Contact forces on a line: energy bounds for AAAAABB with masses 2 : 1

Particles on a continuous line, at zero total momentum, have H = Σpᵢ²/2mᵢ − Σgᵢⱼ δ(xᵢ − xⱼ), with ħ = 1, masses m_A = 2 and m_B = 1, and couplings g_AA = 1, g_AB = 1 and g_BB = 0. Like particles are bosons. Bound the bottom E of the spectrum of AAAAABB, and test its stability.

Bounds given as decimals are rounded outwards (lower ones down, upper ones up), and decimal values of ε down. Percentages come from the printed numbers.

Pairs. If the kinetic energy is shared out as Σaᵢⱼpᵢⱼ², with pᵢⱼ conjugate to xᵢ − xⱼ, each attractive pair contributes at least −g²/4a. With μ the reduced mass, the naive a = 1/(12μ) drops the pairs' overall motion, and Hall and Post's a = (mᵢ + mⱼ)/(2μΣm) does not. Their optimized version also mixes spectators' momenta into each pᵢⱼ (particles are numbered alphabetically). Percentages are gaps to the best upper bound, relative to its size.
The attractive pairs AA and AB get a = (1/12, 1/8) and E ≥ 10 × (−3) + 10 × (−2) = −50 (136%), or a = (1/6, 3/16) and E ≥ 10 × (−3/2) + 10 × (−4/3) = −85/3 (34%). With p₁₂ = (p₁ − p₂)/2 and p₁₆ = (p₁ − p₆)/2 + (11/64)(p₂ + p₃ + p₄ + p₅) + (13/64)p₇, the shares can be a = (0.1653, 0.2014), rounded down, and E ≥ −27.54 (30%).

Orderings. Cut space into the orderings of the particles, and split each contact's g into shares y and y′ for the two orderings that meet there. In one ordering, give the particles numbers u that step up by y from left to right. Completing the squares |∂ᵢΨ + 2mᵢuᵢΨ|², with Σmu shifted to 0, absorbs those shares and leaves the energy ε = −2[Σmu² − (Σmu)²/Σm], so E ≥ min ε. One choice is y = g/2. Another is Barta's, 2mᵢuᵢ = −∂ᵢ ln ψ for ψ = exp(−Σκᵢⱼ|xᵢ − xⱼ|) with κ = μg, and then ε is ψ's local energy. Mirror images are counted together.
Here κ = 1 (AA), 2/3 (AB) and 0 (BB).
ordering | ε for y = g/2 | 2mu from ψ | its ε
AAAAABB | −35/2 | −16/3, −10/3, −4/3, 2/3, 8/3, 10/3, 10/3 | −70/3
AAAABAB | −67/3 | −16/3, −10/3, −4/3, 2/3, 2, 4, 10/3 | −22
AAAABBA | −35/2 | −16/3, −10/3, −4/3, 2/3, 2, 2, 16/3 | −194/9
AAABAAB | −185/8 | −16/3, −10/3, −4/3, 2/3, 2, 4, 10/3 | −190/9
AAABABA | −155/6 | −16/3, −10/3, −4/3, 2/3, 2, 2, 16/3 | −62/3
AAABBAA | −35/2 | −16/3, −10/3, −4/3, 2/3, 2/3, 10/3, 16/3 | −62/3
AABAAAB | −137/6 | −16/3, −10/3, −2/3, 0, 2, 4, 10/3 | −62/3
AABAABA | −611/24 | −16/3, −10/3, −2/3, 0, 2, 2, 16/3 | −182/9
AABABAA | −27 | −16/3, −10/3, −2/3, 0, 2/3, 10/3, 16/3 | −182/9
ABAAAAB | −515/24 | −16/3, −2, −2, 0, 2, 4, 10/3 | −62/3
ABAAABA | −24 | −16/3, −2, −2, 0, 2, 2, 16/3 | −182/9
BAAAAAB | −19 | −10/3, −4, −2, 0, 2, 4, 10/3 | −190/9
Halving is limited by AABABAA, where u = (0, 1/2, 1, 3/2, 2, 5/2, 3) and E ≥ −2[81/2 − 18²/12] = −27 (27%). Barta's choice is limited by AAAAABB, and gives E ≥ −70/3 (10%).

Best shares. Maximizing min ε, with y + y′ ≥ g at each contact, is a convex problem, whose solution is rounded here. The last column compares its multipliers with the orderings' probabilities in the best one-term trial state, each rounded so that they add up to 1.
ordering | y | ε | probability
AAAAABB | 0.5, 0.5, 0.5, 0.5, 0.835, 0 | −21.23 | 0.133 / 0.123
AAAABAB | 0.5, 0.5, 0.5, 0.697, 0.165, 0.563 | −21.24 | 0.110 / 0.106
AAAABBA | 0.5, 0.5, 0.5, 0.755, 0, 0.437 | −21.23 | 0.065 / 0.065
AAABAAB | 0.5, 0.5, 0.568, 0.303, 0.5, 0.594 | −21.24 | 0.105 / 0.104
AAABABA | 0.5, 0.5, 0.617, 0.245, 0.453, 0.406 | −21.25 | 0.062 / 0.064
AAABBAA | 0.5, 0.5, 0.654, 0, 0.547, 0.5 | −21.24 | 0.052 / 0.054
AABAAAB | 0.5, 0.444, 0.432, 0.5, 0.5, 0.618 | −21.24 | 0.110 / 0.111
AABAABA | 0.5, 0.486, 0.383, 0.5, 0.485, 0.382 | −21.23 | 0.065 / 0.068
AABABAA | 0.5, 0.515, 0.346, 0.346, 0.515, 0.5 | −21.23 | 0.028 / 0.029
ABAAAAB | 0.324, 0.556, 0.5, 0.5, 0.5, 0.64 | −21.23 | 0.128 / 0.130
ABAAABA | 0.36, 0.514, 0.5, 0.5, 0.514, 0.36 | −21.22 | 0.038 / 0.040
BAAAAAB | 0.676, 0.5, 0.5, 0.5, 0.5, 0.676 | −21.24 | 0.104 / 0.106
So E ≥ −21.25, and with six decimals in y, E ≥ −21.2293 (0.042%, 0.1 s).

Upper bounds. The state exp(−Σ c × gap between neighbours) is continuous if each rate c depends only on the two groups that the gap separates, and an ordering then has weight Π1/c, as does its mirror image.
Barta's ψ has c = 16/3 (A|AAAABB), 10/3 (B|AAAAAB), 26/3 (AA|AAABB), 22/3 (AB|AAAAB), 20/3 (BB|AAAAA), 10 (AAA|AABB), 28/3 (AAB|AAAB) and 28/3 (ABB|AAAA), and the weighted mean of its ε gives E ≤ −21.20. Rates (5.4, 3.3, 8.7, 7.4, 6.4, 10, 9.4, 9.2) give −21.2142, and a sum of six such terms gives −21.2203 (8.0 s).

Result. The same method bounds the fragments, whose energies are the break-up thresholds. For the whole cluster, −21.2293 ≤ E ≤ −21.2203. The thresholds obey E(AAAAAB) ≥ −15.4905, E(AAAABB) ≥ −12.4420, E(AAAAA) + E(BB) ≥ −10.0000 and E(AAAAB) + E(AB) ≥ −8.9615, and the rest are no lower than the last, so AAAAABB is stable by at least 5.7.